Raising a lower bound with dressed operators: 8 electrons in 7 orbitals of cyclopropylamine with its N–C2 bond stretched to 2.45 Å

Cyclopropylamine (C₃H₇N, SMILES NC1CC1, with its heavy atoms numbered from the left), with its N–C2 bond stretched from 1.43 to 2.45 Å. Bond lengths in Å: C2–C4 1.51; N–H5 1.01. We keep 8 electrons in 7 atom-centred combinations of RHF/cc-pVDZ orbitals, and freeze the other 24. They are 1 = sp(N→H5), 2 = s(H5), 3 = sp(C2→C4), 4 = sp(C4→C2), 5 = p(N→C2), 6 = sp(C2→N), 7 = sp(N).

Let a_p and b_p remove an up and a down electron from orbital p, and E_pq = a_p†a_q + b_p†b_q. Then H = Σ h_pq E_pq + ½ Σ (pq|rs) (E_pq E_rs − δ_qr E_ps) is defined by these rounded integrals, with h_pq = h_qp and (pq|rs) = (qp|rs) = (rs|pq). Any others are set to zero. That can drop small repulsion integrals, apart from their mean field, which we add to h. With that and the rounding, this H is only a model of the active space. Energies are in millihartree.
h11 = −3726, h22 = −2570, h33 = −2415, h44 = −2002, h55 = −3369, h66 = −2477, h77 = −3447, h12 = −422, h13 = −3, h14 = 2, h15 = −77, h17 = −187, h23 = 2, h24 = −5, h25 = −29, h26 = −13, h27 = −104, h34 = −419, h35 = 20, h36 = −122, h37 = 8, h45 = −11, h46 = 6, h47 = −10, h56 = −27, h57 = −113, h67 = −16
(11|11) = 946, (11|22) = 529, (11|33) = 201, (11|44) = 160, (11|55) = 668, (11|66) = 247, (11|77) = 643, (22|22) = 782, (22|33) = 170, (22|44) = 146, (22|55) = 387, (22|66) = 196, (22|77) = 373, (33|33) = 780, (33|44) = 472, (33|55) = 237, (33|66) = 575, (33|77) = 200, (44|44) = 762, (44|55) = 180, (44|66) = 340, (44|77) = 154, (55|55) = 675, (55|66) = 295, (55|77) = 595, (66|66) = 628, (66|77) = 248, (77|77) = 754
(12|12) = 18, (15|15) = 64, (17|17) = 54, (25|25) = 7, (27|27) = 10, (34|34) = 14, (36|36) = 52, (46|46) = 4, (56|56) = 8, (57|57) = 62
(11|12) = 6, (11|13) = −3, (11|15) = 6, (11|17) = 41, (11|26) = −4, (11|35) = −3, (11|36) = 10, (11|45) = 4, (11|46) = 5, (11|56) = −21, (11|57) = −11, (22|12) = 34, (22|17) = 25, (22|25) = −20, (22|26) = −9, (22|27) = −36, (22|36) = 9, (22|46) = 3, (22|57) = −15, (33|15) = 10, (33|17) = −3, (33|25) = 8, (33|34) = 17, (33|36) = 8, (33|37) = 8, (33|45) = −3, (33|56) = −24, (33|57) = 18, (33|67) = −9, (44|15) = 8, (44|25) = 5, (44|34) = 11, (44|35) = 3, (44|36) = −3, (44|37) = 4, (44|45) = −6, (44|46) = −22, (44|56) = −10, (44|57) = 9, (44|67) = −5, (55|12) = −12, (55|15) = 21, (55|17) = 7, (55|25) = 14, (55|27) = 15, (55|35) = −3, (55|36) = 12, (55|45) = 4, (55|46) = 6, (55|56) = −12, (55|57) = 32, (66|15) = 14, (66|17) = −4, (66|25) = 11, (66|27) = 5, (66|34) = −5, (66|36) = 18, (66|37) = 3, (66|46) = 12, (66|56) = −13, (66|57) = 28, (66|67) = −6, (77|12) = −20, (77|15) = −23, (77|17) = 23, (77|25) = 10, (77|27) = 30, (77|35) = −5, (77|36) = 5, (77|45) = 4, (77|46) = 6, (77|56) = −16, (77|57) = 9
(12|17) = 5, (12|25) = −3, (12|27) = −5, (12|57) = −5, (15|16) = −5, (15|17) = −6, (15|25) = 3, (15|27) = −4, (15|56) = 3, (15|57) = 23, (15|67) = −3, (16|57) = −3, (17|25) = −5, (17|27) = −5, (17|57) = −11, (25|57) = 7, (27|57) = 5, (35|36) = −5, (36|56) = 3, (56|57) = 3, (57|67) = −4

E₀ is the lowest energy of this finite-basis H for 8 electrons with total spin 0. ⟨H⟩ is linear in the moments γ_pq = ⟨E_pq⟩ and Γ(pq|rs) = ⟨E_pq E_rs⟩ − δ_qr γ_ps, the spin-free one- and two-electron reduced density matrices (RDMs). As H is real, we can take the state to be real, with γ_pq = γ_qp and Γ(pq|rs) = Γ(rs|pq) = Γ(qp|sr). Minimizing ⟨H⟩ over all values of the moments that meet a chosen set of necessary conditions is a semidefinite program, and gives a lower bound (the variational 2-RDM method, or bootstrap).

Our operators are the excitations E_pq, the triplet excitations M_pq = √6 b_p†a_q, the singlet pairs S_pq = b_q a_p + b_p a_q, the triplet pairs T_pq = √6 a_q a_p, the hole pairs S† and T†, and c_p = √2 a_p and c†. The square roots only clear fractions. Averaging a state over all directions of its spin leaves γ and Γ unchanged, so we always do so, for trial states too. Then γ and Γ determine the averages of our operators' products. Normal ordering gives
⟨M_pq†M_rs⟩ = 3δ_pr γ_qs − Γ(qp|rs) − 2Γ(qs|rp)
⟨S_pq†S_rs⟩ = Γ(pr|qs) + Γ(ps|qr)
⟨T_pq†T_rs⟩ = Γ(pr|qs) − Γ(ps|qr)
For holes, add 2δ_pq w_rs + 2δ_rs w_pq − δ_ps w_rq − δ_rq w_ps to each Γ(pq|rs), where w = δ − γ.

The N-representability conditions that we impose are:
- Sum rules, two for the number of electrons and one for the total spin: Σ γ_pp = 8, Σ_r Γ(pq|rr) = 7γ_pq and Σ_r Γ(pr|rq) = −2γ_pq.
- Box bounds: 0 ≤ γ_pp ≤ 2, 0 ≤ Γ(pp|qq) ≤ 4, and any other γ is within ±1 and Γ within ±2.
- ⟨A†A⟩ ≥ 0 for each single operator A above.
- The square O†O has ⟨O†O⟩ ≥ 0 for every real combination O of the operators in a chosen basis, so that their moment matrix ⟨A†B⟩ is positive semidefinite. It has a block for each type of operator, and the constant 1 counts as type E. Complete blocks give the P (S, T), Q (S†, T†) and G (E, M) conditions.

This H is small enough to diagonalize, so we do that first. To make a trial state, we take the main kets of the exact lowest state, and optimize and round their amplitudes. This trial state, which we don't normalize, gives an upper bound. In its kets, pq creates the singlet pair a_p†b_q† + a_q†b_p†, and pp creates a_p†b_p†.
ψ = 50|11 34 56 77⟩ + 48|12 34 56 77⟩ + 42|11 44 56 77⟩ + 40|11 33 56 77⟩ + 40|12 44 56 77⟩ + 38|12 33 56 77⟩ + 29|12 34 55 77⟩ + 29|22 34 56 77⟩ + 28|11 34 55 77⟩ + 27|12 33 55 77⟩ + 26|11 33 55 77⟩ + 24|22 33 56 77⟩ + 24|22 44 56 77⟩ + 23|11 34 66 77⟩ + 22|11 44 66 77⟩ + 21|11 44 55 77⟩ + 21|12 44 55 77⟩ + 21|22 34 55 77⟩ + 20|22 33 55 77⟩ + 18|11 33 66 77⟩ + 18|12 34 66 77⟩ + 17|12 44 66 77⟩ + 15|22 44 55 77⟩ + 14|12 33 66 77⟩ + 10|22 34 66 77⟩ + 9|22 44 66 77⟩ − 8|11 33 45 77⟩ − 7|12 33 45 77⟩ + 7|22 33 66 77⟩ + 6|11 35 44 77⟩ + 5|12 35 44 77⟩ − 4|11 34 55 67⟩ − 4|11 44 55 67⟩ − 4|12 44 55 67⟩ − 4|22 33 45 77⟩ − 3|11 26 34 77⟩ − 3|12 34 55 67⟩ + 3|15 26 34 77⟩ + 3|22 35 44 77⟩ − 2|11 26 33 77⟩ − 2|11 26 44 77⟩ − 2|11 33 46 77⟩ + 2|11 33 47 55⟩ + 2|11 33 47 56⟩ − 2|11 33 55 67⟩ + 2|11 36 44 77⟩ + 2|11 36 45 77⟩ − 2|11 37 44 55⟩ − 2|11 37 44 56⟩ − 2|11 45 66 77⟩ + 2|11 46 55 77⟩ − 2|12 33 46 77⟩ + 2|12 33 47 55⟩ − 2|12 33 55 67⟩ + 2|12 36 45 77⟩ − 2|12 37 44 55⟩ − 2|12 45 66 77⟩ + 2|12 46 55 77⟩ + 2|15 26 33 77⟩ + 2|15 26 44 77⟩ − 2|22 34 55 67⟩ − 2|22 44 55 67⟩ − |11 22 34 56⟩ − |11 27 34 56⟩ − |11 34 55 66⟩ + |12 33 47 56⟩ − |12 34 55 66⟩ + |12 36 44 77⟩ − |12 37 44 56⟩ + |16 22 34 77⟩ − |17 22 34 56⟩ + |22 46 55 77⟩
Its energy is U ≈ −15221.883, and its correlation energy, counted from the determinant of its most occupied natural orbitals, is 91. The orbitals hold 1.21, 0.79, 1.00, 1.01, 1.09, 0.91 and 1.99 electrons. By the gap we mean U minus the lower bound, and by a gain or loss a rise or fall of the lower bound. We also solve with complete blocks beforehand, and use that bound and E₀ to judge our progress and decide when to stop.

We start with these operators in the basis:
Complete blocks: E, S†, T
The bound is then −15245.09.

The solver's cost grows with the size of the moment matrix, so here we add dressed operators: fixed combinations of up to 7 terms, each of which takes only one row. To find candidates, we take the matrix that each block would have if it were complete, as 1 − θ times its value at the minimizer plus θ times its value in ψ. We search it for small submatrices with a negative eigenvalue, and round the lowest eigenvectors of the most promising. There are three ways to use each: imposing only its own square, adding it to the basis as one operator, so that it can mix with the others in its block, and adding each of its terms separately. Each way includes the one before. At each step we try each candidate as one operator, and keep the one that gains most. Afterwards we compare the three ways for the winner and a random sample of the others. Choices are made before rounding, and ties or very near ties are broken arbitrarily. Gains, losses and computed bounds follow from the rounded gaps, so a very small gain or loss shows as zero. Moments, matrix entries, weights and other diagnostics are each rounded from unrounded values, so they can disagree in the last digits, or show as zero when small. Numbers are computed in floating point unless they are called proved. Proved bounds are rounded outwards, and the windows between them come from the printed numbers, as do percentages. By the minimizer we mean the optimal moments, taken near their analytic centre if they aren't unique.

The dual solution is a certificate: it writes ⟨H⟩ as the bound plus nonnegative terms, such as weighted squares. A term's slack is its value in ψ, so the slacks add up to the gap and show where the bound, or ψ, falls short. In a tight certificate, an operator's square can therefore have a large weight only if the operator nearly annihilates ψ. A certificate's split into squares isn't unique, so squares that we quote in different places can come from different splits. If a square averages to −v at the minimizer, forcing it up to zero should raise the bound by about kv²/2, where k is its stiffness. A new operator often gains more than that, since it allows other squares too. One extra solve gives the stiffness of every square: 1/k = gᵀ(∇²Φ)⁻¹g, where g is the gradient of that average with respect to the independent moments, and Φ = −μ Σ log det is the interior-point solver's barrier, summed over the blocks and scalar inequalities, at the central path's point with μ = gap/200.

Step 1. The gap is 23.21. We try 15 candidates, and show 4.
Terms with most slack, taking at most one from each block: the square of S77† + 0.81 S12† + 0.76 S11† + 0.47 S22† + … with weight 47 has 2.7; the square of E22 + 0.49 E12 − 0.43 E21 − 0.39 E33 + … with weight 195 has 2.3.
The off-diagonal moments that lower the minimizer's energy most, relative to ψ, are γ36 = 0.100 (0.076 in ψ; coefficient −244 in ⟨H⟩, counting every term with this moment), γ15 = 0.05 (0.01 in ψ; coefficient −154 in ⟨H⟩) and Γ(15|77) = 0.10 (0.03 in ψ; coefficient −46 in ⟨H⟩).
The minimizer has Γ(11|22) = 0.597 (0.56 in ψ), γ11 = 1.203 (1.210 in ψ), Γ(12|21) = 0.587 (0.556 in ψ; coefficient 18 in ⟨H⟩), Γ(11|11) = 0.622 and Γ(11|12) = 0.603. For O = M11 + M21,
⟨O†O⟩ = [3γ11 − 3Γ(11|11)] + [3γ11 − 2Γ(11|22) − Γ(12|21)] − 6Γ(11|12) = 1.743 + 1.828 − 3.618 = −0.047, against 0.027 in ψ.
θ | O | ⟨O†O⟩ | in ψ | k | kv²/2 | gain from its square | as one operator | as separate terms
0.7 | M12 + M56 − 0.6 M11 + 0.4 M66 | −0.17 | 0.020 | 38 | 0.55 | 0.60 | 0.60 | 0.80
0 | M43 + 0.8 M33 | −0.045 | 0.012 | 830 | 0.84 | 1.19 | 1.19 | 1.25
0 | M11 + M21 | −0.047 | 0.027 | 590 | 0.65 | 0.93 | 0.93 | 1.05
0 | S66 − 0.8 S34 + 0.5 S33 + 0.5 S44 − 0.4 S56 | −0.35 | 0.012 | 26 | 1.6 | 1.41 | 1.41 | 2.12
We keep S66 − 0.8 S34 + 0.5 S33 + 0.5 S44 − 0.4 S56. The operator S44 − S34 takes an electron from the antibonding combination of sp(C4→C2) and sp(C2→C4), φ4 − φ3 (where φ_p is orbital p), which holds only 0.03 electrons. So its square averages to only 0.040 in ψ, against 0.84 for S44 alone.

Step 2. The gap is 21.80. We try 15 candidates, and show 6.
The minimizer has Γ(12|12) = 0.34 (0.38 in ψ; coefficient 18 in ⟨H⟩) and Γ(11|22) = 0.60 (0.56 in ψ). For A = M11, B = M12 and C = M21,
⟨A†A⟩ = 3γ11 − 3Γ(11|11) = 1.743
⟨A†B⟩ = 3γ12 − 3Γ(11|12) = 1.050, ⟨B†B⟩ = 3γ22 − 2Γ(11|22) − Γ(12|21) = 0.62
⟨A†C⟩ = −3Γ(11|12) = −1.809, ⟨B†C⟩ = −3Γ(12|12) = −1.03, ⟨C†C⟩ = 3γ11 − 2Γ(11|22) − Γ(12|21) = 1.83
So O = A − 0.6B + 0.6C has ⟨O†O⟩ = −0.064, against 0.010 in ψ.
θ | O | ⟨O†O⟩ | in ψ | k | kv²/2 | gain from its square | as one operator | as separate terms
0 | M12 + 0.6 M22 | −0.037 | 0.013 | 1300 | 0.89 | 1.08 | 1.08 | 1.10
0 | M56 − 0.7 M34 + 0.7 M43 + 0.6 M33 − 0.4 M44 + 0.3 M66 | −0.24 | 0.084 | 29 | 0.84 | 0.75 | 0.75 | 3.58
0 | M56 + 0.9 M43 + 0.7 M33 + 0.4 M66 | −0.17 | 0.025 | 55 | 0.79 | 0.72 | 0.72 | 1.94
0 | M11 − 0.6 M12 + 0.6 M21 | −0.064 | 0.010 | 810 | 1.7 | 2.08 | 2.08 | 2.14
0.7 | T17† + 0.7 T56† + 0.6 T27† + 0.1 T16† − 0.1 T25† − 0.1 T35† | −0.044 | 0.0066 | 71 | 0.07 | 0.08 | 0.08 | 0.37
0.7 | T17† + 0.7 T27† − 0.4 T57† | −0.023 | 0.0015 | 590 | 0.16 | 0.33 | 0.33 | 0.33
We keep M11 − 0.6 M12 + 0.6 M21. The operator M21 + 1.2 M11 puts an electron into the bonding combination of s(H5) and sp(N→H5), φ2 + 1.2φ1, which already holds 1.98 electrons. So its square averages to only 0.045 in ψ, against 1.9 for M21 alone.

Step 3. The gap is 19.72. We try 15 candidates, and show 6.
The minimizer has Γ(34|34) = 0.369 (0.404 in ψ; coefficient 14 in ⟨H⟩) and Γ(33|44) = 0.630 (0.602 in ψ). For A = M33, B = M43 and C = M34,
⟨A†A⟩ = 3γ33 − 3Γ(33|33) = 1.818
⟨A†B⟩ = −3Γ(33|34) = −1.485, ⟨B†B⟩ = 3γ33 − 2Γ(33|44) − Γ(34|43) = 1.17
⟨A†C⟩ = 3γ34 − 3Γ(33|34) = 1.43, ⟨B†C⟩ = −3Γ(34|34) = −1.11, ⟨C†C⟩ = 3γ44 − 2Γ(33|44) − Γ(34|43) = 1.15
So O = A + 0.9B − 0.4C has ⟨O†O⟩ = −0.068, against 0.020 in ψ.
θ | O | ⟨O†O⟩ | in ψ | k | kv²/2 | gain from its square | as one operator | as separate terms
0 | M56 + 0.9 M12 + 0.6 M66 − 0.4 M11 − 0.3 M65 + 0.1 M43 | −0.24 | 0.064 | 27 | 0.78 | 0.77 | 0.79 | 1.51
0 | M56 + 0.8 M12 − 0.5 M11 + 0.4 M66 | −0.18 | 0.018 | 49 | 0.79 | 0.77 | 0.77 | 1.29
0 | M33 + 0.9 M43 − 0.4 M34 | −0.068 | 0.020 | 490 | 1.1 | 1.28 | 1.28 | 1.89
0 | M43 + 0.8 M33 + 0.2 M56 | −0.066 | 0.021 | 660 | 1.4 | 1.34 | 1.44 | 2.73
0 | S66 − 0.9 S12 − 0.9 S56 + 0.8 S22 + 0.8 S55 + 0.4 S11 + 0.1 S77 | −0.23 | 0.053 | 5.7 | 0.15 | 0.23 | 0.24 | 1.05
0.7 | T17† + 0.9 T56† + 0.8 T27† − 0.1 T35† | −0.057 | 0.0084 | 30 | 0.05 | 0.06 | 0.06 | 0.06
We keep M43 + 0.8 M33 + 0.2 M56. The operator M33 + M43 puts an electron into the bonding combination of sp(C2→C4) and sp(C4→C2), φ3 + φ4, which already holds 1.98 electrons. So its square averages to only 0.061 in ψ, against 1.8 for M33 alone.

Step 4. The gap is 18.28. We try 15 candidates, and show 4.
The minimizer has Γ(12|65) = 0.87 (0.82 in ψ; coefficient 0 in ⟨H⟩) and Γ(15|62) = −0.367 (−0.392 in ψ; coefficient 0 in ⟨H⟩). For A = M56, B = M12, C = M11 and D = M66,
⟨A†A⟩ = 3γ66 − 2Γ(55|66) − Γ(56|65) = 0.37
⟨A†B⟩ = −Γ(12|65) − 2Γ(15|62) = −0.140, ⟨B†B⟩ = 3γ22 − 2Γ(11|22) − Γ(12|21) = 0.65
⟨A†C⟩ = −Γ(11|56) − 2Γ(15|61) = −0.01, ⟨B†C⟩ = 3γ12 − 3Γ(11|12) = 1.06, ⟨C†C⟩ = 3γ11 − 3Γ(11|11) = 1.73
⟨A†D⟩ = −3Γ(56|66) = −0.93, ⟨B†D⟩ = −Γ(12|66) − 2Γ(16|62) = 0.03, ⟨C†D⟩ = −Γ(11|66) − 2Γ(16|61) = −0.13, ⟨D†D⟩ = 3γ66 − 3Γ(66|66) = 2.29
So O = A + 0.9B − 0.5C + 0.4D has ⟨O†O⟩ = −0.17, against 0.022 in ψ.
θ | O | ⟨O†O⟩ | in ψ | k | kv²/2 | gain from its square | as one operator | as separate terms
0 | M56 + 0.9 M12 − 0.5 M11 + 0.4 M66 | −0.17 | 0.022 | 42 | 0.61 | 0.59 | 0.68 | 1.40
0 | S22 + 0.7 S55 − 0.7 S56 + 0.7 S66 − 0.6 S12 | −0.10 | 0.022 | 14 | 0.07 | 0.10 | 0.11 | 0.47
0 | S25 − 0.8 S15 + 0.8 S26 − 0.7 S16 + 0.2 S66 | −0.10 | 0.046 | 190 | 1.0 | 0.79 | 0.81 | 0.84
0 | T56† + 0.8 T17† + 0.6 T27† − 0.1 T35† | −0.049 | 0.010 | 41 | 0.05 | 0.06 | 0.06 | 0.06
We keep S25 − 0.8 S15 + 0.8 S26 − 0.7 S16 + 0.2 S66. The operator S16 − 1.2 S26 takes an electron from the antibonding combination of sp(N→H5) and s(H5), φ1 − 1.2φ2, which holds only 0.02 electrons. So its square averages to only 0.033 in ψ, against 0.60 for S16 alone.

Step 5. The gap is 17.47. We try 16 candidates, and show 6.
The minimizer has Γ(34|34) = 0.383 (0.404 in ψ; coefficient 14 in ⟨H⟩) and Γ(33|44) = 0.619 (0.602 in ψ). For A = M33, B = M43 and C = M34,
⟨A†A⟩ = 3γ33 − 3Γ(33|33) = 1.777
⟨A†B⟩ = −3Γ(33|34) = −1.480, ⟨B†B⟩ = 3γ33 − 2Γ(33|44) − Γ(34|43) = 1.219
⟨A†C⟩ = 3γ34 − 3Γ(33|34) = 1.438, ⟨B†C⟩ = −3Γ(34|34) = −1.148, ⟨C†C⟩ = 3γ44 − 2Γ(33|44) − Γ(34|43) = 1.18
So O = A + 0.7B − 0.5C has ⟨O†O⟩ = −0.037, against 0.0082 in ψ.
θ | O | ⟨O†O⟩ | in ψ | k | kv²/2 | gain from its square | as one operator | as separate terms
0 | M12 + 0.9 M56 + 0.6 M22 − 0.3 M55 | −0.095 | 0.020 | 43 | 0.19 | 0.19 | 0.37 | 1.15
0 | M33 + 0.7 M43 − 0.5 M34 | −0.037 | 0.0082 | 1100 | 0.75 | 1.08 | 2.08 | 2.55
0 | M33 + 0.7 M43 + 0.4 M44 | −0.026 | 0.010 | 1500 | 0.51 | 0.74 | 1.31 | 1.87
0 | M12 + M56 − 0.6 M11 − 0.3 M55 | −0.10 | 0.032 | 40 | 0.20 | 0.20 | 0.44 | 1.13
0.7 | S12 − 0.9 S22 − 0.9 S55 + 0.5 S56 − 0.4 S11 + 0.1 S57 | −0.15 | 0.021 | 21 | 0.24 | 0.27 | 0.27 | 0.40
0 | T34† − 0.1 T46† | −0.011 | 0.012 | 3600 | 0.22 | 0.24 | 0.24 | 0.42
We keep M33 + 0.7 M43 − 0.5 M34. The operator M34 − M33 takes an electron from the antibonding combination of sp(C4→C2) and sp(C2→C4), φ4 − φ3, which holds only 0.03 electrons. So its square averages to only 0.079 in ψ, against 1.3 for M34 alone.

Step 6. The gap is 15.39. We try 15 candidates, and show 6.
Slack in each block or other part of the certificate, leaving out any that rounds to zero: single operators 0.1, E 8.1, M 1.0, S 0.7, S† 4.4, T 1.1.
Off the diagonal, the energy is lowered most by γ15 = 0.044 (0.014 in ψ; coefficient −154 in ⟨H⟩), γ36 = 0.095 (0.076 in ψ; coefficient −244 in ⟨H⟩), Γ(15|77) = 0.09 (0.03 in ψ; coefficient −46 in ⟨H⟩) and Γ(15|51) = −0.72 (−0.68 in ψ; coefficient 64 in ⟨H⟩).
The minimizer has γ33 = 1.008 (1.000 in ψ). For A = T34† and B = T46†,
⟨A†A⟩ = 6 − 3γ33 − 3γ44 + Γ(33|44) − Γ(34|43) = 0
⟨A†B⟩ = 3γ36 + Γ(34|46) − Γ(36|44) = 0.094, ⟨B†B⟩ = 6 − 3γ44 − 3γ66 + Γ(44|66) − Γ(46|64) = 1.61
So O = A − 0.06B has ⟨O†O⟩ = −0.0055, against 0.0046 in ψ.
θ | O | ⟨O†O⟩ | in ψ | k | kv²/2 | gain from its square | as one operator | as separate terms
0 | M12 + 0.7 M56 − 0.6 M11 − 0.5 M21 + 0.5 M22 − 0.5 M55 − 0.4 M65 | −0.092 | 0.022 | 31 | 0.13 | 0.11 | 0.20 | 0.88
0 | M12 + 0.8 M56 − 0.6 M11 − 0.3 M55 | −0.047 | 0.011 | 86 | 0.09 | 0.08 | 0.11 | 0.72
0 | M11 + M22 − M33 − M44 − 0.1 M46 | −0.077 | 0.028 | 75 | 0.22 | 0.22 | 0.30 | 0.38
0.7 | T17† + 0.8 T56† + 0.7 T27† − 0.1 T35† | −0.042 | 0.0062 | 50 | 0.04 | 0.06 | 0.06 | 0.06
0 | T56† + 0.9 T17† + 0.5 T27† + 0.2 T16† − 0.1 T25† + 0.1 T45† | −0.052 | 0.019 | 45 | 0.06 | 0.08 | 0.08 | 0.10
0 | T34† − 0.06 T46† | −0.0055 | 0.0046 | 5400 | 0.08 | 0.10 | 0.10 | 0.10
We keep M11 + M22 − M33 − M44 − 0.1 M46. The sum M33 + M44 is √6 times the spin-lowering operator of sp(C2→C4) and sp(C4→C2) together, whose spins largely cancel: its square averages to 0.038 in ψ, against 1.8 for M44 alone.

Step 7. The gap is 15.09. We try 14 candidates, and show 6.
Terms with most slack: the square of S77† + 0.54 S11† + 0.4 S12† + 0.35 S17† + … with weight 72 has 1.6; the square of E22 + 0.8 E12 − 0.58 E11 − 0.48 E21 + … with weight 80 has 1.6; the square of S25 − 0.8 S15 + 0.8 S26 − 0.7 S16 + … with weight 14 has 0.7.
The minimizer has Γ(11|22) = 0.583 (0.562 in ψ) and Γ(15|62) = −0.375 (−0.392 in ψ; coefficient 0 in ⟨H⟩). For A = M12, B = M22 and C = M56,
⟨A†A⟩ = 3γ22 − 2Γ(11|22) − Γ(12|21) = 0.660
⟨A†B⟩ = −3Γ(12|22) = −1.068, ⟨B†B⟩ = 3γ22 − 3Γ(22|22) = 1.729
⟨A†C⟩ = −Γ(12|65) − 2Γ(15|62) = −0.105, ⟨B†C⟩ = −Γ(22|56) − 2Γ(25|62) = 0.02, ⟨C†C⟩ = 3γ66 − 2Γ(55|66) − Γ(56|65) = 0.39
So O = A + 0.6B + 0.2C has ⟨O†O⟩ = −0.021, against 0.017 in ψ.
θ | O | ⟨O†O⟩ | in ψ | k | kv²/2 | gain from its square | as one operator | as separate terms
0.7 | M12 + 0.9 M56 − 0.6 M11 − 0.34 M55 | −0.081 | 0.012 | 69 | 0.23 | 0.23 | 0.26 | 0.81
0 | M12 + M56 − 0.5 M11 − 0.4 M55 | −0.078 | 0.036 | 57 | 0.17 | 0.18 | 0.21 | 0.81
0 | M12 + 0.6 M22 + 0.2 M56 | −0.021 | 0.017 | 820 | 0.18 | 0.19 | 0.56 | 0.70
0 | S22 + 0.7 S55 − 0.6 S12 − 0.4 S56 | −0.071 | 0.024 | 70 | 0.18 | 0.19 | 0.19 | 0.28
0 | S12 − S22 − S55 + 0.6 S56 − 0.4 S11 + 0.1 S57 − 0.1 S77 | −0.18 | 0.054 | 19 | 0.31 | 0.33 | 0.33 | 0.56
0 | T56† + 0.8 T17† + 0.5 T27† + 0.1 T45† | −0.037 | 0.011 | 54 | 0.04 | 0.05 | 0.05 | 0.05
We keep M12 + 0.6 M22 + 0.2 M56. To see why M12 and M22 go together, note that M12|22 34 56 77⟩ = −M22|12 34 56 77⟩. These kets have amplitudes 29 and 48 in ψ, so they cancel in M12 + 0.6 M22. Its square averages to 0.013 in ψ, against 0.70 for M12 alone.

Step 8. The gap is 14.53. We try 15 candidates, and show 5.
The minimizer has Γ(25|25) = −0.033 (0.000 in ψ; coefficient 7 in ⟨H⟩) and Γ(15|25) = 0.017 (0.000 in ψ; coefficient 6 in ⟨H⟩). For A = S22, B = S55, C = S12 and D = S56,
⟨A†A⟩ = 2Γ(22|22) = 0.452
⟨A†B⟩ = 2Γ(25|25) = −0.066, ⟨B†B⟩ = 2Γ(55|55) = 0.676
⟨A†C⟩ = 2Γ(12|22) = 0.711, ⟨B†C⟩ = 2Γ(15|25) = 0.035, ⟨C†C⟩ = Γ(11|22) + Γ(12|21) = 1.15
⟨A†D⟩ = 2Γ(25|26) = 0.001, ⟨B†D⟩ = 2Γ(55|56) = 0.970, ⟨C†D⟩ = Γ(15|26) + Γ(16|25) = 0.058, ⟨D†D⟩ = Γ(55|66) + Γ(56|65) = 1.53
So O = A + 0.7B − 0.6C − 0.4D has ⟨O†O⟩ = −0.049, against 0.024 in ψ.
θ | O | ⟨O†O⟩ | in ψ | k | kv²/2 | gain from its square | as one operator | as separate terms
0 | M22 − 0.9 M21 − 0.8 M56 − 0.7 M65 − 0.1 M15 + 0.1 M45 + 0.1 M66 | −0.079 | 0.035 | 56 | 0.17 | 0.16 | 0.27 | 0.75
0.7 | M56 + M72 − 0.7 M71 − 0.3 M55 − 0.3 M65 + 0.3 M66 + 0.04 M67 | −0.077 | 0.015 | 17 | 0.05 | 0.06 | 0.07 | 0.59
0 | S22 + 0.7 S55 − 0.6 S12 − 0.4 S56 | −0.049 | 0.024 | 81 | 0.10 | 0.11 | 0.12 | 0.16
0 | T34† + 0.07 T45† | −0.0046 | 0.0046 | 4600 | 0.05 | 0.05 | 0.05 | 0.05
0 | T34† − 0.06 T46† | −0.0041 | 0.0046 | 5200 | 0.04 | 0.05 | 0.05 | 0.05
We keep M22 − 0.9 M21 − 0.8 M56 − 0.7 M65 − 0.1 M15 + 0.1 M45 + 0.1 M66. Note that M56|12 34 66 77⟩ = −M65|12 34 55 77⟩. These kets have amplitudes 18 and 29 in ψ, so they cancel in M56 + 0.62 M65. Its square averages to 0.049 in ψ, against 0.42 for M56 alone.

Step 9. The gap is 14.26. We try 15 candidates, and show 4.
θ | O | ⟨O†O⟩ | in ψ | k | kv²/2 | gain from its square | as one operator | as separate terms
0 | S12 − 0.9 S22 − 0.8 S55 + 0.7 S56 − 0.6 S66 − 0.5 S11 − 0.1 S77 | −0.19 | 0.070 | 14 | 0.25 | 0.27 | 0.35 | 0.63
0.7 | S22 + 0.7 S55 − 0.6 S12 − 0.46 S56 − 0.09 S57 | −0.075 | 0.015 | 81 | 0.23 | 0.28 | 0.28 | 0.34
0.7 | T17† + 0.9 T56† + 0.7 T27† − 0.1 T35† | −0.043 | 0.0081 | 44 | 0.04 | 0.05 | 0.05 | 0.05
0.7 | T17† + T56† + 0.5 T27† + 0.1 T15† + 0.1 T16† − 0.1 T35† | −0.053 | 0.0087 | 44 | 0.06 | 0.08 | 0.08 | 0.13
We keep S12 − 0.9 S22 − 0.8 S55 + 0.7 S56 − 0.6 S66 − 0.5 S11 − 0.1 S77. Note that S12|12 34 56 77⟩ = S11|11 34 56 77⟩ and S12|15 26 34 77⟩ = −0.5 S11|11 34 56 77⟩. In ψ, |12 34 56 77⟩, |15 26 34 77⟩ and |11 34 56 77⟩ have amplitudes 48, 3 and 50, so they cancel in S12 − 0.93 S11. Its square averages to 0.009 in ψ, against 1.1 for S12 alone.

Step 10. The gap is 13.91. We try 15 candidates, and show 5.
The minimizer has γ33 = 1.008 (1.000 in ψ). For A = T34† and B = T45†,
⟨A†A⟩ = 6 − 3γ33 − 3γ44 + Γ(33|44) − Γ(34|43) = 0.0027
⟨A†B⟩ = 3γ35 + Γ(34|45) − Γ(35|44) = −0.092, ⟨B†B⟩ = 6 − 3γ44 − 3γ55 + Γ(44|55) − Γ(45|54) = 1.34
So O = A + 0.07B has ⟨O†O⟩ = −0.0036, against 0.0046 in ψ.
θ | O | ⟨O†O⟩ | in ψ | k | kv²/2 | gain from its square | as one operator | as separate terms
0.7 | M56 + 0.8 M72 − 0.7 M71 − 0.6 M55 + 0.4 M43 − 0.3 M44 − 0.3 M65 | −0.089 | 0.015 | 19 | 0.08 | 0.10 | 0.24 | 0.62
0.7 | M72 + 0.8 M56 − 0.8 M71 − 0.34 M55 + 0.04 M17 | −0.058 | 0.014 | 25 | 0.04 | 0.05 | 0.16 | 0.67
0.7 | S12 − 0.8 S22 + 0.8 S66 − 0.45 S11 − 0.2 S55 − 0.2 S56 + 0.04 S17 | −0.057 | 0.010 | 51 | 0.08 | 0.08 | 0.18 | 0.37
0 | T34† + 0.07 T45† | −0.0036 | 0.0046 | 4800 | 0.03 | 0.03 | 0.03 | 0.03
0 | T56† + 0.8 T17† + 0.4 T27† + 0.2 T16† − 0.1 T25† + 0.1 T45† | −0.049 | 0.018 | 65 | 0.08 | 0.10 | 0.10 | 0.18
We keep M56 + 0.8 M72 − 0.7 M71 − 0.6 M55 + 0.4 M43 − 0.3 M44 − 0.3 M65. Note that M43|12 33 56 77⟩ = M44|12 34 56 77⟩. These kets have amplitudes 38 and 48 in ψ, so they cancel in M43 − 0.79 M44. Its square averages to 0.043 in ψ, against 1.2 for M43 alone.

With 10 dressed operators, the bound is −15235.55 and the gap is 13.67. We stop here to keep the program small. The operators' squares alone would leave a gap of 15.43, and their separate terms (31 operators) would leave 12.41.
For comparison, a greedy search with up to 10 plain operators, which also adds many operators at once and prunes them, picks these, with the gap after each: M11, M12, M21, M33, M34, M43 and M56 → 16.89; M22 and M65 → 16.15; M15 → 15.72.

Completing every block, which gives all of P, Q and G, would leave a gap of 9.80. Adding the T1 and T2 conditions as well, ⟨O†O + OO†⟩ ≥ 0 for every cubic O, would leave 5.06.

The sum-of-squares certificate for the conditions that we chose, rounded to rational numbers and verified in exact arithmetic, proves E₀ ≥ −15235.56. These are some of its main squares:
weight | operator | slack
464 | E44 + 0.55 E33 + 0.42 E66 − 1.85 + … | 0.7
338 | E22 + 0.48 E12 − 0.27 E21 − 1.06 + … | 1.0
318 | E33 + 0.54 E66 + 0.4 E43 − 1.34 + … | 0.8
195 | E11 − 0.51 E12 + 0.32 E21 − 0.84 + … | 0.9
70 | S33† + 0.88 S34† + 0.2 S36† + 0.19 S37† + … | 0.6
66 | E66 + 0.34 E36 + 0.32 E56 − 0.99 + … | 0.4

With the trial state, we have proved −15235.56 ≤ E₀ ≤ −15221.88, a window of 13.68, or 15% of ψ's correlation energy. Our earlier diagonalization gave E₀ ≈ −15226.85, so the lower bound is off by 8.71 and the upper by 4.97.